Ground state of a quantum graph with one independent loop and five Dirichlet ends

The wires are AB, BE, DG, EH, FI, GK, IK, JL, KM, BO, GO, JO of length 1; AC, AD, DF, IJ, EO, FO of length 2. On each, the Hamiltonian is −d²/dx². At an end marked O, ψ = 0. At the vertices A to M, ψ is continuous and its outgoing slopes add up to zero. Bound the lowest level λ₁.

Bounds are rounded outwards (lower ones down, upper ones up), and the tabulated energies are rounded up. Gaps come from the printed bounds.

The total length is 24, and cutting AC, EH, JL or KM would isolate a part from O, so rearrangement onto an interval with one free end gives λ₁ ≥ π²/2304 ≥ 0.00428.

The torsion function w solves −w″ = 1. Its vertex values, named after the vertices, obey Σ(own − neighbour's)/ℓ = Σℓ/2, summed over a vertex's wires, of lengths ℓ:

4A − 2B − C − D = 5
−2A + 6B − 2E = 3
−A + C = 2
−A + 4D − F − 2G = 5
−2B + 5E − 2H = 4
−D + 4F − 2I = 5
−2D + 6G − 2K = 3
−2E + 2H = 1
−2F + 5I − J − 2K = 4
−I + 5J − 2L = 4
−2G − 2I + 6K − 2M = 3
−2J + 2L = 1
−2K + 2M = 1

So (A, B, C, D, E, F, G, H, I, J, K, L, M) = (4894, 2909, 6090, 4678, 2936, 4124, 3352, 3235, 4414, 2468, 4481, 2767, 4780)/598.

wire | ℓ | w, with x from the first end | maximum | ∫w | ∫w²
AB | 1 | 2447/299 − 843x/299 − x²/2 | 8.184 at A | 6.608 | 44.580
AC | 2 | 2447/299 + 2x − x²/2 | 10.184 at C | 19.035 | 181.868
AD | 2 | 2447/299 + 245x/299 − x²/2 | 8.520 at x = 245/299 | 16.673 | 139.067
BE | 1 | 2909/598 + 163x/299 − x²/2 | 5.013 at x = 163/299 | 4.970 | 24.707
DF | 2 | 2339/299 + 321x/598 − x²/2 | 7.967 at x = 321/598 | 15.386 | 118.548
DG | 1 | 2339/299 − 79x/46 − x²/2 | 7.823 at D | 6.797 | 46.616
EH | 1 | 1468/299 + x − x²/2 | 5.410 at H | 5.243 | 27.512
FI | 1 | 2062/299 + 589x/598 − x²/2 | 7.381 at x = 589/598 | 7.222 | 52.180
GK | 1 | 1676/299 + 714x/299 − x²/2 | 7.493 at K | 6.633 | 44.291
IJ | 2 | 2207/299 − 375x/598 − x²/2 | 7.381 at I | 12.175 | 75.925
IK | 1 | 2207/299 + 183x/299 − x²/2 | 7.569 at x = 183/299 | 7.521 | 56.562
JL | 1 | 1234/299 + x − x²/2 | 4.627 at L | 4.460 | 19.918
KM | 1 | 4481/598 + x − x²/2 | 7.993 at M | 7.827 | 61.279
BO | 1 | 2909/598 − 1305x/299 − x²/2 | 4.865 at B | 2.516 | 8.302
EO | 2 | 1468/299 − 435x/299 − x²/2 | 4.910 at E | 5.576 | 19.610
FO | 2 | 2062/299 − 732x/299 − x²/2 | 6.896 at F | 7.563 | 36.570
GO | 1 | 1676/299 − 3053x/598 − x²/2 | 5.605 at G | 2.886 | 10.949
JO | 1 | 1234/299 − 2169x/598 − x²/2 | 4.127 at J | 2.147 | 6.030

For a positive function, the least value of −w″/w is a lower bound (Barta), so λ₁ ≥ 1/max w ≥ 0.09819. As a trial state, w gives λ₁ ≤ ∫w/∫w² ≈ 141.24/974.51, at most 0.1450.

Grounding one more vertex (ψ = 0 there) gives a lowest level of at most λ₂. The new torsion function peaks at 6.686 for A, 7.400 for B, 7.404 for C, 98/15 for D, 8.507 for E, 8.710 for F, 8.390 for G, 9.284 for H, 8.936 for I, 9.902 for J, 8.895 for K, 10.05 for L and 9.478 for M. With D grounded it has A = 68/15, B = 33/10, C = 98/15, E = 58/15, F = 130/37, G = 141/74, H = 131/30, I = 335/74, J = 235/74, K = 156/37, L = 136/37, M = 349/74 and peaks at C, so Barta gives λ₂ ≥ 0.153.

The energy of w is 141.24/974.51 ≈ 0.14493, and its variance is 24/974.51 − 0.14493² ≈ 0.003623. Temple's bound is 0.14493 − 0.003623/(0.153 − 0.14493), which leaves nothing. Each further step solves −v″ = w and replaces w by v. The table gives its energy and variance, and Temple's bound both with λ₂ ≥ 0.153 and with λ₂ ≥ 0.243, which an exact count of levels proves.

step | upper | variance | lower, with 0.153 | with 0.243 | smaller gap/upper | time so far
1 | 0.14494 | 0.003623 | no bound | 0.1079 | 26% | <1 ms
2 | 0.1411 | 0.000123 | 0.1307 | 0.1398 | 0.92% | 3 ms
3 | 0.140587 | 1.73×10⁻⁵ | 0.13919 | 0.14041 | 0.13% | 5 ms
4 | 0.1405034 | 3.85×10⁻⁶ | 0.140195 | 0.140465 | 0.027% | 8 ms